Ground-state conditions on ⟨X⟩ for the transverse-field Ising ferromagnet on the trillium lattice, h = 5

Spins 1/2 with Pauli matrices X, Y, Z sit on the infinite trillium lattice (a chiral cubic net with three triangles at each site). Its 3D cell has four sites (A1 to A4), and A2(0,0,−1) is A2 shifted by (0,0,−1) cells. Each cell's twelve bonds are equivalent, with J = −1: A1–A2, A1–A2(0,0,−1), A1–A3, A1–A3(0,1,0), A1–A4, A1–A4(1,0,0), A2–A3, A2–A3(1,0,0), A2–A4(1,0,1), A2–A4(1,−1,1), A3–A4(0,−1,0), A3–A4(0,−1,1).
H = Σ J ZᵢZⱼ − h Σ Xᵢ counts each bond once, with h = 5. Bound x, the mean of ⟨X⟩ over the sites, from both sides, for every periodic state that has the least energy per site, e.

Bounds and ranges are rounded outwards (lower ends down, upper ends up). Widths and percentages come from the printed numbers.

Let z be the mean of ⟨ZZ⟩ over the bonds and x that of ⟨X⟩ over the sites. Then e = −3z − 5x. A ground state is stationary, ⟨[H, O]⟩ = 0 for any local O. It is also stable, ⟨P†[H, P]⟩ ≥ 0, as no local operator P can lower its energy (Bratteli–Kishimoto–Robinson). Both conditions are linear in the state, so they survive averaging over symmetries.

Call A1 site 0 and its neighbours A2, A3, A4, A2(0,0,−1), A3(0,1,0), A4(1,0,0) sites 1 to 6. Then
  [H, Z₀]/2i = 5Y₀
  [H, Y₀]/2i = −5Z₀ + X₀Z₁ + X₀Z₂ + X₀Z₃ + X₀Z₄ + X₀Z₅ + X₀Z₆
For P = aZ₀ + ibY₀, stability reads a²(5x) + 2ab(5) + b²(5x + 6z) ≥ 0 for all real a and b. So x > 0 and, since |⟨ZZ⟩| ≤ 1, the determinant gives 5x² + 6x ≥ 5. That alone proves x ≥ 0.566.
Stationarity of Y₀Z₁, with equivalent strings merged, is
  x + 5⟨Y₀Y₁⟩ − 5z + ⟨X₀Z₁Z₂⟩ + ⟨X₀Z₁Z₃⟩ + ⟨X₀Z₁Z₄⟩ + 2⟨X₀Z₁Z₅⟩ = 0.

Any state bounds e from above. These repeat a unit along the given cell vectors, perhaps with commuting or disjoint gates on top, so that interval arithmetic can evaluate them on the infinite lattice.
optimized unit | repeated by | e ≤
four unentangled spins | (1,0,0) (0,1,0) (0,0,1) | −5.0833
four spins with 12 commuting gates exp(−iθSᶻSᶻ), one a bond, in local axes | (1,0,0) (0,1,0) (0,0,1) | −5.1666
one 16-site cluster | (1,1,−1) (1,0,1) (1,−1,−1) | −5.1265
one 16-site cluster joined by four 4-site gates | (1,0,1) (1,0,−1) (0,2,0) | −5.1557

The matrix ⟨P†Q⟩ over any list of operators is positive semidefinite in every state. A ground state averaged over symmetries keeps its energy, so entries can be equated under translations and 24 point operations, and many vanish or coincide by spin symmetries and time reversal. Optimizing over the remaining entries, or moments, is a semidefinite program, whose dual certificate is verified in interval arithmetic. The list is centred on A1, with 1 included, and reach is the sum of an operator's sites' distances from the centre, in bonds. This positivity uses X, Y, Z to reach 1 (21); H's own bond strings to reach 2 (9); other Pauli strings on bonds to reach 1 (48); products of spins two steps apart to reach 2 (324). Stability uses X, Y, Z to reach 1 (21); bond strings to reach 1 (54). The equations come from those short products O of two listed operators whose commutator needs no new moment. Each row minimizes and maximizes x, and also e where no trial energy is assumed.
row | constraints | moments | equations | x | width, of the possible 2 | e | seconds for x
1 | positivity, and e at most the unentangled state's | 1464 | 0 | 0.697 to 0.997 | 15% | ≥ −5.2032 | 6
2 | positivity, and e at most the best trial state's | 1464 | 0 | 0.792 to 0.977 | 9.3% | ≥ −5.2032 | 5
3 | positivity and stationarity, with no trial state | 1464 | 22 | −0.976 to 0.964 | 97% | −5.2027 to 5.1382 | 5
4 | row 3, and stability for P on one site | 1464 | 22 | 0.801 to 0.964 | 8.2% | −5.2027 to −5.0075 | 6
5 | row 3, and stability for sums of one-site operators | 1464 | 22 | 0.832 to 0.964 | 6.6% | −5.2027 to −5.1267 | 8
6 | row 5, with bond strings in those sums | 1464 | 22 | 0.878 to 0.964 | 4.3% | −5.2027 to −5.1602 | 9
7 | row 6 without stationarity | 1464 | 0 | 0.871 to 0.965 | 4.7% | −5.2032 to −5.1591 | 8
8 | row 6, and e at most the best trial state's | 1464 | 22 | 0.878 to 0.964 | 4.3% | ≥ −5.2027 | 7
9 | row 8 with longer lists | 3373 | 211 | 0.884 to 0.960 | 3.8% | ≥ −5.1953 | 61

Row 9 takes X, Y, Z to reach 2 (93); H's own bond strings to reach 4 (60); other Pauli strings on bonds to reach 2 (72) for positivity and X, Y, Z to reach 2 (93); bond strings to reach 2 (81) for stability. The trial energy alone (row 2) leaves a window of 0.185, stability and stationarity alone (row 6) leave 0.086, and together (row 8) they leave 0.086. With no wavefunction at all, the conditions prove e ≤ −5.1602, which beats the unentangled state but not the best one.

The rows' certificates aren't printed. Row 9 gives the best lower bound on e, and a trial state the best upper one. So −5.1953 ≤ e ≤ −5.1666, which is 0.0833 to 0.1120 below the unentangled state's −5.0833. Quantum Monte Carlo on 864 sites at temperature 1/10 gives an uncertified −5.1791 ± 0.0014.
The result is 0.884 ≤ x ≤ 0.960, from row 9. The unentangled state has 0.833, which is ruled out, and the best trial state has 0.909. Row 8 also bounds other symmetry-averaged means:
mean | proved range
z | 0.116 to 0.266
ZZ on A1–A2(−1,0,0) (2 steps apart) | 0.015 to 0.210
ZZ on A1–A1(1,0,0) (2 steps apart) | 0.008 to 0.211
ZZ on A1–A2(1,0,0) (3 steps apart) | −0.027 to 0.217
ZZ on A1–A1(1,1,0) (3 steps apart) | −0.040 to 0.226
ZZ on A1–A2(−1,0,1) (4 steps apart) | −0.076 to 0.251

At other fields, row 6 needs no trial state to give:
h | x | e | width of e's range, relative to its lower end
2 | 0.337 to 0.844 | −3.3366 to −2.3171 | 31%
3 | 0.513 to 0.906 | −3.7668 to −3.2467 | 14%
4 | 0.698 to 0.943 | −4.3862 to −4.1957 | 4.3%
6 | 0.962 to 0.976 | −6.1463 to −6.1355 | 0.18%
7 | 0.978 to 0.983 | −7.1197 to −7.1153 | 0.062%
9 | 0.988 to 0.990 | −9.0896 to −9.0883 | 0.014%